Energy bounds for the spin-½ XXZ chain with silver-mean bonds

An infinite chain has spins Sₙ of length ½ (ħ = 1). A bond of type A adds −0.5 (SˣₙSˣₙ₊₁ + SʸₙSʸₙ₊₁) − 0.25 SᶻₙSᶻₙ₊₁ to H, and one of type B adds SˣₙSˣₙ₊₁ + SʸₙSʸₙ₊₁ + 0.5 SᶻₙSᶻₙ₊₁. The letters are those of the infinite word that A → AAB, B → A generates. Bound the ground-state energy per site, e.

Bounds are rounded outwards (lower ones down, upper ones up). Gaps come from the printed bounds.

The word begins AABAABAAABAABAAABAABAABA. The letter counts transform by [[2, 1], [1, 0]], with leading eigenvalue 1 + √2, so A and B have frequencies √2/2 and (2 − √2)/2. Counting longer words in the substituted ones gives theirs likewise. Share each term equally among the windows of three spins that hold it. H is the sum of the windows' operators, so e is at least the mean of their lowest levels.

bonds | frequency | operator | lowest level
AA | −1 + √2 | −0.25 (Sˣ₁Sˣ₂ + Sʸ₁Sʸ₂) − 0.125 Sᶻ₁Sᶻ₂ − 0.25 (Sˣ₂Sˣ₃ + Sʸ₂Sʸ₃) − 0.125 Sᶻ₂Sᶻ₃ | (1 − √33)/32 ≈ −0.1483
AB | (2 − √2)/2 | −0.25 (Sˣ₁Sˣ₂ + Sʸ₁Sʸ₂) − 0.125 Sᶻ₁Sᶻ₂ + 0.5 (Sˣ₂Sˣ₃ + Sʸ₂Sʸ₃) + 0.25 Sᶻ₂Sᶻ₃ | −0.3312
BA | (2 − √2)/2 | 0.5 (Sˣ₁Sˣ₂ + Sʸ₁Sʸ₂) + 0.25 Sᶻ₁Sᶻ₂ − 0.25 (Sˣ₂Sˣ₃ + Sʸ₂Sʸ₃) − 0.125 Sᶻ₂Sᶻ₃ | −0.3312

So e ≥ −0.2555.

On four spins equal shares give −0.2567. Shares may depend on the word, if they still add up along the chain. These optimized and rounded ones do better:

bonds | frequency | operator | lowest level
AAA | (−4 + 3√2)/2 | −0.5 (Sˣ₂Sˣ₃ + Sʸ₂Sʸ₃) − 0.25 Sᶻ₂Sᶻ₃ | −0.1875
AAB | (2 − √2)/2 | −0.5 (Sˣ₂Sˣ₃ + Sʸ₂Sʸ₃) − 0.25 Sᶻ₂Sᶻ₃ + 0.5 (Sˣ₃Sˣ₄ + Sʸ₃Sʸ₄) + 0.25 Sᶻ₃Sᶻ₄ | −0.375
ABA | (2 − √2)/2 | 0 | 0
BAA | (2 − √2)/2 | 0.5 (Sˣ₁Sˣ₂ + Sʸ₁Sʸ₂) + 0.25 Sᶻ₁Sᶻ₂ − 0.5 (Sˣ₂Sˣ₃ + Sʸ₂Sʸ₃) − 0.25 Sᶻ₂Sᶻ₃ | −0.375

So e ≥ −0.2425.

On five spins equal shares give −0.2455. These optimized and rounded ones do better:

bonds | frequency | operator | lowest level
AAAB | (−4 + 3√2)/2 | −0.02 (Sˣ₁Sˣ₂ + Sʸ₁Sʸ₂) − 0.02 Sᶻ₁Sᶻ₂ − 0.22 (Sˣ₂Sˣ₃ + Sʸ₂Sʸ₃) − 0.12 Sᶻ₂Sᶻ₃ − 0.06 (Sˣ₃Sˣ₄ + Sʸ₃Sʸ₄) − 0.02 Sᶻ₃Sᶻ₄ + 0.08 (Sˣ₄Sˣ₅ + Sʸ₄Sʸ₅) − 0.04 Sᶻ₄Sᶻ₅ | −0.1168
AABA | (2 − √2)/2 | −0.04 (Sˣ₁Sˣ₂ + Sʸ₁Sʸ₂) − 0.22 (Sˣ₂Sˣ₃ + Sʸ₂Sʸ₃) − 0.12 Sᶻ₂Sᶻ₃ + 0.42 (Sˣ₃Sˣ₄ + Sʸ₃Sʸ₄) + 0.28 Sᶻ₃Sᶻ₄ − 0.2 (Sˣ₄Sˣ₅ + Sʸ₄Sʸ₅) − 0.11 Sᶻ₄Sᶻ₅ | −0.3366
ABAA | (2 − √2)/2 | −0.2 (Sˣ₁Sˣ₂ + Sʸ₁Sʸ₂) − 0.1 Sᶻ₁Sᶻ₂ + 0.42 (Sˣ₂Sˣ₃ + Sʸ₂Sʸ₃) + 0.3 Sᶻ₂Sᶻ₃ − 0.22 (Sˣ₃Sˣ₄ + Sʸ₃Sʸ₄) − 0.1 Sᶻ₃Sᶻ₄ − 0.04 (Sˣ₄Sˣ₅ + Sʸ₄Sʸ₅) − 0.01 Sᶻ₄Sᶻ₅ | −0.3401
BAAA | (−4 + 3√2)/2 | 0.08 (Sˣ₁Sˣ₂ + Sʸ₁Sʸ₂) − 0.04 Sᶻ₁Sᶻ₂ − 0.06 (Sˣ₂Sˣ₃ + Sʸ₂Sʸ₃) − 0.02 Sᶻ₂Sᶻ₃ − 0.2 (Sˣ₃Sˣ₄ + Sʸ₃Sʸ₄) − 0.12 Sᶻ₃Sᶻ₄ − 0.02 (Sˣ₄Sˣ₅ + Sʸ₄Sʸ₅) − 0.01 Sᶻ₄Sᶻ₅ | −0.1078
BAAB | 3 − 2√2 | 0.08 (Sˣ₁Sˣ₂ + Sʸ₁Sʸ₂) − 0.04 Sᶻ₁Sᶻ₂ − 0.04 (Sˣ₂Sˣ₃ + Sʸ₂Sʸ₃) − 0.04 Sᶻ₂Sᶻ₃ − 0.04 (Sˣ₃Sˣ₄ + Sʸ₃Sʸ₄) − 0.02 Sᶻ₃Sᶻ₄ + 0.08 (Sˣ₄Sˣ₅ + Sʸ₄Sʸ₅) − 0.04 Sᶻ₄Sᶻ₅ | −0.0717

So e ≥ −0.2378.

From above, cut the chain into blocks in symmetrized ground states, so that cut bonds average to zero. For example, open blocks have ground energies −0.188 for A, −0.625 for B, −0.455 for AAA, −0.845 for AAB and −0.750 for ABA. Optimized cuts give e ≤ −0.205 for blocks of up to 2 spins, −0.218 for 4, −0.223 for 6, −0.2251 for 8, −0.2266 for 10, −0.2273 for 12 and −0.2279 for 14. With up to six, the main blocks are BAAAB (30% of the spins), ABAA (18%) and BAABA (15%). After 8 substitutions A and B become blocks of 1393 and 577 spins that tile the chain with the frequencies of A and B. On them, matrix-product states of bond dimension 16 have energies of at most −322.24 and −133.07, so the mean energy over the mean length gives e ≤ −0.2312.

In the optimized lower bounds below, each window may pass to the next any operator on their common spins, which can beat the shares printed above. A gap is the distance to −0.2312, as a fraction of |e| ≈ 0.2312.

spins | words | equal shares | gap | optimized | gap | time
3 | 3 | −0.2555 | 11% | −0.2555 | 11% | 0.1 s
4 | 4 | −0.2567 | 11% | −0.242 | 4.7% | 0.2 s
5 | 5 | −0.2455 | 6.2% | −0.2369 | 2.5% | 0.4 s
6 | 6 | −0.246 | 6.4% | −0.2361 | 2.1% | 1 s
7 | 7 | −0.242 | 4.7% | −0.2337 | 1.1% | 8 s

Hence −0.2337 ≤ e ≤ −0.2312. The lower bound comes from the optimized windows of seven spins in this table, by a separate certificate that is not printed.